The order of the levels of a one-electron model of Al⁺

In the continuum in three dimensions, H = −½∇² + V(r) in atomic units, with V(r) = −(2 + 11/(1 + 2.2(e^(1.4r) − 1)))/r. The parameters are round model values. A level's label starts with its number of radial nodes plus ℓ + 1. In what order do the bound levels come, as 12 spin-½ particles fill them, and how short a proof does each step have?

Bounds are rounded outwards (lower ones down, upper ones up), and each staircase's heights away from the curve that it bounds, sometimes with an extra margin. Gaps between levels come from the printed numbers.

At a fixed energy ε, w = √r times the radial function obeys w″ = Qw in the variable ln r, with Q = (ℓ + ½)² + 2r²(V − ε). By Sturm's theorem its zeros count the sector's levels below ε, and raising Q can only remove zeros. So a staircase above Q can prove that one level is below ε, and a staircase below Q that the next is above. The table lists consecutive levels from a validated integration, with the running number of states. It then gives the gap to the next level, between the middles of their intervals and relative to the lower one's binding energy, a separating ε, and the fewest steps found for the two staircases, with at most 60 each and round radii.

level | E between | states | gap | ε | steps
1s | −57.70 and −57.69 | 2 | 91% | −21 | 5 + 4
2s | −5.326 and −5.325 | 4 | 24% | −4.4 | 36 + 32
2p | −4.025 and −4.024 | 10 | 81% | −2 | 7 + 7
3s | −0.7842 and −0.7841 | 12 | 31% | −0.61 | 24 + 28
3p | −0.5412 and −0.5411 | 18 | 48% | −0.4 | 11 + 11
4s | −0.2810 and −0.2809 | 20 | 8.7% | – | none found
3d | −0.2566 and −0.2565 | 30 | 13% | −0.24 | 17 + 32
4p | −0.2225 and −0.2224 | 36 | 34% | −0.19 | 18 + 16
5s | −0.1476 and −0.1475 | 38 | – | – | –
In this model the 12 particles close the 3s shell, at least 0.242 below 3p.

Three of these pairs of staircases are written out below. On a step of height ±k², let a be k times its length in ln r. Then y = w′/w becomes k(y + k tanh a)/(k + y tanh a) for +k², and k(y − k tan a)/(k + y tan a) for −k². A finite first step starts w at y = k, and the last step adds a zero if it's entered with y < −k. A wall is an infinitely high step, which starts w at zero or ends the count. Each row gives the radius where a step ends, its height (proved in interval arithmetic), a, the new y and the zeros so far. The proof itself uses unrounded a and y.

For 2p < −2, Q = 2.25 − 4r + 4r² − 110r/(11e^(1.4r) − 6), and a staircase above Q must give at least one zero:
r | height | a | y | zeros
0.11 | 2.26 | – | 1.503 | 0
0.2 | 0.09 | 0.1794 | 0.8239 | 0
0.31 | −0.96 | 0.4294 | 0.2709 | 0
0.75 | −1.71 | 1.155 | −1.833 | 0
1.05 | −0.3 | 0.1843 | −5.141 | 0
2 | 9 | 1.933 | 3.519 | 1
∞ | wall | – | – | 1

For 3s > −2, Q = 0.25 − 4r + 4r² − 110r/(11e^(1.4r) − 6), and a staircase below Q must give at most two zeros:
r | height | a | y | zeros
0.0062 | 0.09 | – | 0.3000 | 0
0.0185 | −0.21 | 0.5010 | 0.03612 | 0
0.039 | −0.67 | 0.6105 | −0.5205 | 0
0.074 | −1.34 | 0.7414 | −2.687 | 0
1.15 | −4.16 | 5.596 | −0.4858 | 2
1.7 | −1.65 | 0.5021 | −1.503 | 2
∞ | 3.35 | – | k ≈ 1.830 | 2

For 3p < −0.4, Q = 2.25 − 4r + 0.8r² − 110r/(11e^(1.4r) − 6), and a staircase above Q must give at least two zeros:
r | height | a | y | zeros
0.084 | 2.26 | – | 1.503 | 0
0.15 | 0.47 | 0.3975 | 0.9638 | 0
0.215 | −0.51 | 0.2571 | 0.5728 | 0
0.295 | −1.24 | 0.3523 | 0.1375 | 0
0.4 | −1.91 | 0.4208 | −0.4605 | 0
0.79 | −2.54 | 1.085 | −7.671 | 0
2.4 | −3.59 | 2.105 | −0.5705 | 1
3.3 | −2.56 | 0.5095 | −1.829 | 1
4.4 | 0.05 | 0.06433 | −3.823 | 1
6.5 | 10.05 | 1.237 | 61.91 | 2
∞ | wall | – | – | 2

For 4s > −0.4, Q = 0.25 − 4r + 0.8r² − 110r/(11e^(1.4r) − 6), and a staircase below Q must give at most three zeros:
r | height | a | y | zeros
0.0066 | 0.08 | – | 0.2828 | 0
0.0155 | −0.14 | 0.3195 | 0.1273 | 0
0.0285 | −0.44 | 0.4040 | −0.1445 | 0
0.048 | −0.86 | 0.4834 | −0.6876 | 0
0.081 | −1.48 | 0.6366 | −2.726 | 0
0.25 | −3.57 | 2.129 | 0.08990 | 1
0.38 | −4.44 | 0.8823 | −2.349 | 1
3.7 | −5.92 | 5.538 | −0.05399 | 3
4.9 | −3.81 | 0.5483 | −1.268 | 3
6.4 | −0.2 | 0.1194 | −2.002 | 3
∞ | 7.4 | – | k ≈ 2.720 | 3

For 4p < −0.19, Q = 2.25 − 4r + 0.38r² − 110r/(11e^(1.4r) − 6), and a staircase above Q must give at least three zeros:
r | height | a | y | zeros
0.065 | 2.26 | – | 1.503 | 0
0.115 | 0.81 | 0.5135 | 1.078 | 0
0.16 | −0.03 | 0.05720 | 0.7873 | 0
0.21 | −0.64 | 0.2175 | 0.5014 | 0
0.27 | −1.21 | 0.2764 | 0.1677 | 0
0.34 | −1.75 | 0.3050 | −0.2392 | 0
0.44 | −2.26 | 0.3876 | −0.9122 | 0
1.05 | −2.8 | 1.455 | 4.145 | 1
1.5 | −4.29 | 0.7388 | 0.8000 | 1
2.05 | −4.86 | 0.6886 | −0.7811 | 1
3.9 | −5.55 | 1.515 | 8.698 | 2
6.5 | −7.7 | 1.417 | −0.4350 | 2
7.5 | −6.37 | 0.3612 | −1.485 | 2
8.5 | −4.29 | 0.2592 | −2.512 | 2
9.9 | −0.1 | 0.04821 | −4.098 | 2
12 | 8.98 | 0.5765 | −8.796 | 2
17.5 | 48.63 | 2.631 | 7.629 | 3
∞ | wall | – | – | 3

For 5s > −0.19, Q = 0.25 − 4r + 0.38r² − 110r/(11e^(1.4r) − 6), and a staircase below Q must give at most four zeros:
r | height | a | y | zeros
0.0056 | 0.1 | – | 0.3162 | 0
0.0135 | −0.1 | 0.2783 | 0.1757 | 0
0.0215 | −0.3 | 0.2549 | 0.03044 | 0
0.031 | −0.5 | 0.2588 | −0.1550 | 0
0.045 | −0.8 | 0.3333 | −0.4943 | 0
0.06 | −1.1 | 0.3017 | −0.9618 | 0
0.092 | −1.7 | 0.5573 | −3.284 | 0
0.275 | −3.8 | 2.135 | −0.05470 | 1
0.41 | −4.7 | 0.8658 | −2.682 | 1
1.35 | −6.7 | 3.085 | −2.393 | 2
3.2 | −9.1 | 2.603 | −0.4024 | 3
8 | −10.4 | 2.955 | 0.2018 | 4
9.5 | −7.5 | 0.4706 | −1.148 | 4
11.5 | −3.5 | 0.3574 | −2.396 | 4
14.5 | 4.5 | 0.4917 | −2.947 | 4
∞ | 22.1 | – | k ≈ 4.701 | 4